Ising model on the bcc lattice, with J₁, J₂, W and h

The infinite bcc lattice consists of the integer points (x, y, z) with all three coordinates even or all odd, with metric R² = x² + y² + z². Each site has a spin σ = ±1, and H = Σ J σᵢσⱼ + Σ W σᵢσⱼσₖ − Σ h σᵢ, counting each pair once, with couplings labelled by symmetry class. W acts on every image of the triangle (0,0,0), (2,2,0), (1,1,1) (12 per site).

class | R² | example | pairs per site
1 | 3 | (0,0,0) to (1,1,1) | 4
2 | 4 | (0,0,0) to (2,0,0) | 3

Bound the ground-state energy per site, E₀, for (J₁, J₂, W, h) = (6, 2, −1, 3), (2, −2, 1, 38), (3, 1, −1, 9), (5, 3, 1, 80) and (8, 6, 1, 92).

With spatial averages M = ⟨σ⟩, C = ⟨σᵢσⱼ⟩ and T = ⟨σᵢσⱼσₖ⟩, the energy per site is E = 4J₁C₁ + 3J₂C₂ + 12WT − hM. An inequality that holds in every state of a small cluster can be averaged over all the cluster's symmetry images. That makes it a linear constraint on these moments in any configuration, periodic or not. Below, a, b, c, … are the values on a cluster's sites, in order, and brackets give the classes of their pairs. Each step adds a constraint that the last optimum violates, and minimizes E again. The steps were picked from a wider search, with the final certificate known.

For (6, 2, −1, 3), E = −3M + 24C₁ + 6C₂ − 12T. Term by term, E ≥ −45 at the moments (M, C₁, C₂, T) = (1, −1, −1, 1).
On the pair a (0,0,0), b (2,0,0) [in class 2], L₁ = ⟨(1−a)(1−b)⟩ = 1 − 2M + C₂ ≥ 0. It was −2 at the last optimum; now linear programming gives E ≥ −42 at (0, −1, −1, 1).
On the triangle a (0,0,0), b (2,0,0), c (1,1,1) [ac, bc in class 1; ab in 2], ⟨(a+b+c)²⟩ = 3 + 4C₁ + 2C₂ ≥ 1, as the sum is odd, so L₂ = 1 + 2C₁ + C₂ ≥ 0. It was −2; now E ≥ −33 at (1, −1, 1, 1).
On (0,0,0), (1,1,1) [in class 1], L₃ = ⟨(1−a)(1−b)⟩ = 1 − 2M + C₁ ≥ 0. It was −2; now E ≥ −30 at (0, −1, 1, 1).
On (0,0,0), (2,2,0), (1,1,1), add these lines, whose means follow the arrows:
  −(a + b) → −2M
  ac + bc → 2C₁
  −2abc → −2T
Over 2³ states the least sum is −2, so L₄ = 1 − M + C₁ − T ≥ 0. It was −1; now E ≥ −27 at (−1, −1, 1, 1).
On the sites of L₃, L₅ = ⟨(1+a)(1+b)⟩ = 1 + 2M + C₁ ≥ 0. It was −2; now E ≥ −21 at (−1/3, −1/3, −1/3, 1).
On the tetrahedron a (0,0,0), b (2,0,0), c (1,−1,1), d (1,1,1) [ac, ad, bc, bd in 1; ab, cd in 2], ⟨(a+b+c+d+1)²⟩ = 5 + 8M + 8C₁ + 4C₂ ≥ 1, so L₆ = 1 + 2M + 2C₁ + C₂ ≥ 0. It was −2/3; now E ≥ −18 at (0, −1, 1, 0).
The certificate is E + 18 = (3/2)L₂ + 12L₄ + (9/2)L₆, in which no term is negative. From above, a search of periodic cells suggests σ = −1 only where x ≡ 0 mod 2 (2-site cell, B2 order). Per cell 8 of 8 and 0 of 6 pairs are antiparallel, which matches the optimum, so E₀ = −18.
Relative to the ordering energy (a uniformly random configuration’s energy minus this one’s), 18, the gap went 150%, 133%, 83%, 67%, 50%, 17%, 0, and dropping one constraint reopens it to 4.2% (L₂), 67% (L₄) or 17% (L₆). For general couplings the multipliers are (8J₁ − 6J₂ + 36W + h)/2 on L₂, −12W on L₄, 4J₁ − 6J₂ + 12W on L₅ and (12J₂ − 8J₁ − 36W − h)/2 on L₆. Varying W alone, the proof holds for −1 ≤ W ≤ −3/4.

For (2, −2, 1, 38), E = −38M + 8C₁ − 6C₂ + 12T. With L₁ to L₆, E ≥ −48 at (1, 1, 1, −1).
On the sites of L₄, add:
  −(a + b) → −2M
  −(ac + bc) → −2C₁
  2abc → 2T
Over 2³ states the least sum is −2, so L₇ = 1 − M − C₁ + T ≥ 0. It was −2; now E ≥ −100/3 at (1/3, −1/3, 1, −1).
On the tetrahedron a (0,0,0), b (2,0,0), c (0,2,0), d (1,1,1), add:
  −d → −M
  −(ab + ac) → −2C₂
  bcd → T
Over 2⁴ states the least sum is −2, so L₈ = 2 − M − 2C₂ + T ≥ 0. It was −4/3; now E ≥ −88/3 at (1/3, −1/3, 1/3, −1).
On the tetrahedron a (2,0,0), b (0,2,0), c (1,1,1), d (0,0,2), add:
  −c → −M
  abc + acd + bcd → 3T
Over 2⁴ states the least sum is −2, so L₉ = 2 − M + 3T ≥ 0. It was −4/3; now E ≥ −28 at (1/2, 0, 1/2, −1/2).
On a (0,0,0), b (2,0,0), c (0,2,0), d (1,1,1), e (0,0,2), add:
  3a − 2(b + c + e) − 6d → −9M
  −(bd + cd + de) → −3C₁
  −3(ab + ac + ae) → −9C₂
  3(bcd + bde + cde) → 9T
Over 2⁵ states the least sum is −12, so L₁₀ = 4 − 3M − C₁ − 3C₂ + 3T ≥ 0. It was −1/2; now E ≥ −27 at (1/2, 0, 1/3, −1/2).
On the centred tetrahedron a (0,0,0), b (2,2,0), c (1,1,1), d (2,0,2), e (0,2,2), add:
  −(a + b + d + e) − 4c → −8M
  −(ac + bc + cd + ce) → −4C₁
  2(abc + acd + ace + bcd + bce + cde) → 12T
Over 2⁵ states the least sum is −8, so L₁₁ = 2 − 2M − C₁ + 3T ≥ 0. It was −1/2; now E ≥ −132/5 at (3/5, 1/5, 7/15, −1/5).
The certificate is E + 132/5 = (68/5)L₃ + (12/5)L₇ + 2L₁₀ + (6/5)L₁₁. Take σ = −1 only where 2x + z ≡ 0 mod 5 (5-site cell). Per cell 8 of 20 and 4 of 15 pairs are antiparallel, which matches the optimum, so E₀ = −132/5.
Relative to the ordering energy, 132/5, the gap went 82%, 26%, 11%, 6.1%, 2.3%, 0, and dropping one constraint reopens it to 54% (L₃), 1.7% (L₇), 3.0% (L₁₀) or 2.3% (L₁₁). As C₁ = 1/5 + (1/5)L₃ − (6/5)L₇ + (2/5)L₁₁, any configuration within ε of E₀ has 1/5 − (1/2)ε ≤ C₁ ≤ 1/5 + (1/3)ε.

For (3, 1, −1, 9), E = −9M + 12C₁ + 3C₂ − 12T. With L₁ to L₁₁, E ≥ −15 at (0, 0, −1, 1).
On the rhombus a (1,−1,−1), b (0,0,0), c (2,0,0), d (1,1,1), add:
  bc → C₂
  −(abd + acd) → −2T
Over 2⁴ states the least sum is −1, so L₁₂ = 1 + C₂ − 2T ≥ 0. It was −2; now E ≥ −12 at (1/3, −1/3, −1/3, 1/3).
On the sites of L₆, ⟨(a+b+c+d−1)²⟩ = 5 − 8M + 8C₁ + 4C₂ ≥ 1, so L₁₃ = 1 − 2M + 2C₁ + C₂ ≥ 0. It was −2/3, but (0, −1/2, 0, 1/2) still reaches −12.
On the sites of L₁₂, add:
  b + c → 2M
  ab + ac + bd + cd → 4C₁
  2bc → 2C₂
  −(abd + acd) → −2T
Over 2⁴ states the least sum is −2, so L₁₄ = 1 + M + 2C₁ + C₂ − T ≥ 0. It was −1/2; now E ≥ −23/2 at (1/6, −1/3, 0, 1/2).
On a (1,1,−1), b (0,0,0), c (2,0,0), d (0,2,0), e (1,−1,1), f (−1,1,1), add:
  −2a → −2M
  be + bf + ce + df → 4C₁
  −(abe + abf + ace + adf) − 2acd → −6T
Over 2⁶ states the least sum is −4, so L₁₅ = 2 − M + 2C₁ − 3T ≥ 0. It was −1/3; now E ≥ −21/2 at (1/2, 0, 0, 1/2).
The certificate is E + 21/2 = (3/8)L₁ + (3/8)L₁₂ + (9/4)L₁₃ + (15/4)L₁₅. Take σ = −1 only where x + y + z ≡ 0 mod 4 (4-site cell, D0₃ order). Per cell 8 of 16 and 6 of 12 pairs are antiparallel, which matches the optimum, so E₀ = −21/2.
Relative to the ordering energy, 21/2, the gap went 43%, 14%, 14%, 9.5%, 0, and dropping one constraint reopens it to 2.9% (L₁₂), 14% (L₁₃) or 9.5% (L₁₅). Dropping just L₁ costs nothing. The simpler choice of σ = −1 only where x ≡ 0 mod 2 (2-site cell, B2 order) has moments (0, −1, 1, 0), so the certificate's nonzero terms are L₁ = 2 and L₁₂ = 2, and it lies (3/8)·2 + (3/8)·2 = 3/2 above the lower bound.

For (5, 3, 1, 80), E = −80M + 20C₁ + 9C₂ + 12T. With L₁ to L₁₅, E ≥ −223/5 at (3/5, 1/5, 1/5, −1/5).
On the octahedron a (1,1,−1), b (0,0,0), c (2,0,0), d (0,2,0), e (2,2,0), f (1,1,1), add:
  −(a + f) − 2(b + c + d + e) → −10M
  af + bc + bd + ce + de → 5C₂
  abe + acd + bef + cdf → 4T
Over 2⁶ states the least sum is −5, so L₁₆ = 5 − 10M + 5C₂ + 4T ≥ 0. It was −4/5; now E ≥ −131/3 at (2/3, 1/3, 1/3, 0).
On a (1,1,−1), b (0,0,0), c (2,0,0), d (0,2,0), e (2,2,0), f (1,−1,1), g (−1,1,1), k (1,1,1), l (3,1,1), m (1,3,1), o (0,0,2), p (2,0,2), r (0,2,2), s (2,2,2), t (1,1,3), add:
  −4(a + f + g + l + m + t) − 7(b + c + d + e + o + p + r + s) − 8k → −88M
  −(ab + ac + ad + ae + bf + bg + bk + cf + ck + cl + dg + dk + dm + ek + el + em + fo + fp + go + gr + ko + kp + kr + ks + lp + ls + mr + ms + ot + pt + rt + st) → −32C₁
  2(ak + bc + bd + bo + ce + cp + de + dr + es + fk + gk + kl + km + kt + op + or + ps + rs) → 36C₂
  abe + abf + abg + acd + acf + acl + adg + adm + ael + aem + bek + bfg + bfp + bgr + bkp + bkr + cdk + cfl + cfo + cko + cks + cls + dgm + dgo + dko + dks + dms + ekp + ekr + elm + elp + emr + fgo + flp + fot + fpt + gmr + got + grt + kos + kpr + lms + lpt + lst + mrt + mst + ost + prt → 48T
Over 2¹⁵ states the least sum is −52, so L₁₇ = 13 − 22M − 8C₁ + 9C₂ + 12T ≥ 0. It was −4/3; now E ≥ −85/2 at (3/4, 1/2, 1/2, 1/4).
The certificate is E + 85/2 = (9/8)L₁ + (57/2)L₃ + (3/2)L₇ + (7/8)L₁₇. Take σ = −1 only at (0,0,0), with periods (2,2,2), (2,−2,2), (−2,2,2) (8-site cell). Per cell 8 of 32 and 6 of 24 pairs are antiparallel, which matches the optimum, so E₀ = −85/2.
Relative to the ordering energy, 85/2, the gap went 4.9%, 2.7%, 0, and dropping one constraint reopens it to 0.81% (L₁), 38% (L₃), 0.39% (L₇) or 2.7% (L₁₇). As T = 1/4 − (27/16)L₁ + (1/4)L₃ − (5/4)L₇ + (3/16)L₁₇, any configuration within ε of E₀ has 1/4 − (3/2)ε ≤ T ≤ 1/4 + (3/14)ε.

For (8, 6, 1, 92), E = −92M + 32C₁ + 18C₂ + 12T. With L₁ to L₁₇, E ≥ −46 at (1/2, 0, 0, 0).
On the sites of L₁₆, add:
  −4(a + b + c + d + e + f) → −24M
  ab + ac + ad + ae + bf + cf + df + ef → 8C₁
  2(af + bc + bd + ce + de) → 10C₂
  abe + acd + bef + cdf → 4T
Over 2⁶ states the least sum is −10, so L₁₈ = 5 − 12M + 4C₁ + 5C₂ + 2T ≥ 0. It was −1; now E ≥ −2174/49 at (27/49, 5/49, 17/49, −13/49).
On the sites of L₁₇, add:
  −4(a + f + g + l + m + t) − 5(b + c + d + e + o + p + r + s) − 16k → −80M
  bk + ck + dk + ek + ko + kp + kr + ks − (ab + ac + ad + ae + bf + bg + cf + cl + dg + dm + el + em + fo + fp + go + gr + lp + ls + mr + ms + ot + pt + rt + st) → −16C₁
  2(ak + bc + bd + bo + ce + cp + de + dr + es + fk + gk + kl + km + kt + op + or + ps + rs) → 36C₂
  abe + abf + abg + acd + acf + acl + adg + adm + ael + aem + bek + bfg + bfp + bgr + bkp + bkr + cdk + cfl + cfo + cko + cks + cls + dgm + dgo + dko + dks + dms + ekp + ekr + elm + elp + emr + fgo + flp + fot + fpt + gmr + got + grt + kos + kpr + lms + lpt + lst + mrt + mst + ost + prt → 48T
Over 2¹⁵ states the least sum is −44, so L₁₉ = 11 − 20M − 4C₁ + 9C₂ + 12T ≥ 0. It was −24/49; now E ≥ −1546/35 at (3/5, 1/5, 11/35, −3/35).
The certificate is E + 1546/35 = (864/35)L₃ + (6/35)L₁₇ + (18/7)L₁₈ + (2/5)L₁₉. Take σ = −1 only where 3x − z ≡ 0 mod 8 (4-site cell). Per cell 8 of 16 and 4 of 12 pairs are antiparallel, and the moments are (1/2, 0, 1/3, −1/3), so −1546/35 ≤ E₀ ≤ −44. The gap, (6/35)·1 = 6/35, comes from L₁₇ = 1. The search did not close it.
Relative to the ordering energy, 44, the gap went 4.5%, 0.83%, 0.39%, and dropping one constraint widens it to 24% (L₃), 0.59% (L₁₇), 4.5% (L₁₈) or 0.83% (L₁₉). The simpler choice of σ = −1 only where z ≡ 0 mod 3 (3-site cell, C11b order) has moments (1/3, −1/3, 5/9, −5/9), so the certificate's nonzero terms are L₁₇ = 20/3, L₁₈ = 4/3 and L₁₉ = 4, and it lies (6/35)·(20/3) + (18/7)·(4/3) + (2/5)·4 = 216/35 above the lower bound.

The searches whose results were kept took 5 s.